Free energy of the repulsive lattice gas on the diamond lattice

The infinite diamond lattice has sites A and B in each cell (x,y,z). The bonds are A–B, A–B(−1,0,0), A–B(0,−1,0), A–B(0,0,−1) and their translates, where a bare letter means cell 0. Each site holds n = 0 or 1 particles. The Boltzmann weight has a factor (1/6)^(nᵢnⱼ) for each bond. Z sums these weights on a box of N sites with free boundaries. Bound p = lim (ln Z)/N, which is −βf per site.

Bounds are rounded outwards (lower ones down, upper ones up), and the gaps between them come from the printed numbers.

Give the states 0, 1 independent probabilities (16/17, 1/17) on A; (3/5, 2/5) on B. By Gibbs–Bogoliubov, p is at least any state's entropy plus its mean log weight, here 0.4484 + (4/85) ln(1/6), so p ≥ 0.3640.

Order the sites by z, then y, then x, then letter, and write the weight as a product of one factor W per site, which depends on that site and on a few earlier ones, its shield. Summing over the last site turns its W into a number R(shield), and so on backwards, so each site multiplies Z by between min R and max R. Moving a positive factor from some sites in one W to their translates in another leaves p unchanged, and can make R more even. Each site is numbered 0, and its shield 1, 2, … is the first k of its list, but always includes those before the semicolon, with which it interacts.
A: B(−1,0,0), B(0,−1,0), B(0,0,−1); B(1,−1,0), B(0,1,−1), B(1,0,−1), B(1,1,−1), B(2,−1,0), B(0,2,−1), B(−1,2,−1), B(−1,1,−1)
B: A; B(1,−1,0), B(0,1,−1), B(1,0,−1), B(−1,0,0), B(1,1,−1), B(2,−1,0), B(0,2,−1), B(0,−1,0), B(−1,2,−1), B(−1,1,−1)

With nothing moved, only the sites that interact with site 0 matter.
A: W = (1/6)^(n₀n₁ + n₀n₂ + n₀n₃), so R(000) = 2, R(001) = R(010) = R(100) = 1 + 1/6 = 7/6, R(011) = R(101) = R(110) = 1 + 1/36 = 37/36, R(111) = 1 + 1/216 = 217/216.
B: W = (1/6)^(n₀n₁), so R(0) = 2, R(1) = 1 + 1/6 = 7/6.
Hence 217/216 × 7/6 ≤ e^(2p) ≤ 2 × 2, and 0.079 ≤ p ≤ 0.694.

At k = 1, move factors from 1 of A to 0 of B; 2 of A to 0 of B; 3 of A to 0 of B and 1 of B to 0 of A.
A: W = (1/6)^(n₀n₁ + n₀n₂ + n₀n₃) · (13/11)^(n₁ + n₂ + n₃) · (9/13)^n₀, so R(000) = 1 + 0.692 = 1.692, R(001) = R(010) = R(100) = 1.182 + 0.136 = 1.318, R(011) = R(101) = R(110) = 1.397 + 0.027 = 1.424, R(111) = 1.651 + 0.005 = 1.656.
B: W = (1/6)^(n₀n₁) · (11/13)^(3n₀) · (13/9)^n₁, so R(0) = 1 + 0.606 = 1.606, R(1) = 1.444 + 0.146 = 1.590.
Hence, rounding outwards, 1.318 × 1.590 ≤ e^(2p) ≤ 1.693 × 1.606, and 0.369 ≤ p ≤ 0.501.

Next, arbitrary moved factors are optimized for each side separately, the lower one by a local search. The upper bound is then the Markov entropy decomposition, which replaces the entropy per site by that of a site given its shield. Gaps are relative to Δ = p + 0.2027, the gain over uniformly random states, which is 0.634 at the midpoint of the best bounds.
k | shield states | p ≥ | p ≤ | gap/Δ | time
1 | 10 | 0.411 | 0.496 | 13% | 0.2 s
2 | 12 | 0.412 | 0.460 | 7.6% | 0.2 s
3 | 16 | 0.414 | 0.460 | 7.3% | 0.2 s
4 | 32 | 0.422 | 0.439 | 2.7% | 0.2 s
5 | 64 | 0.423 | 0.438 | 2.4% | 0.4 s
7 | 256 | 0.4285 | 0.4370 | 1.3% | 0.5 s
9 | 1,024 | 0.4292 | 0.4347 | 0.87% | 4 s
11 | 4,096 | 0.4292 | 0.4332 | 0.63% | 57 s

Adding B(1,−1,0) for A and B(1,0,−1) for B at k = 4 divides the gap by 2.7. The Bethe approximation, 0.4308, is not excluded by the bounds. At k = 7, the upper bound is 0.694 with nothing moved, 0.4953 with one-site factors, 0.4450 with pairs and 0.4370 with triples, as with all factors.

The local distribution that attains the k = 11 upper bound has, uncertified, ⟨nᵢnⱼ⟩ = 0.015 and ⟨nᵢ⟩ = 0.246, against 0.024 and 0.229 in the product state. With an added weight w^(nᵢ) for each site, w = 5/6 gives p ≤ 0.3898 and w = 6/5 gives p ≤ 0.4795. As p is convex in ln w, with slope ⟨nᵢ⟩, chords to p ≥ 0.4292 prove 0.216 ≤ ⟨nᵢ⟩ ≤ 0.276, averaged over sites.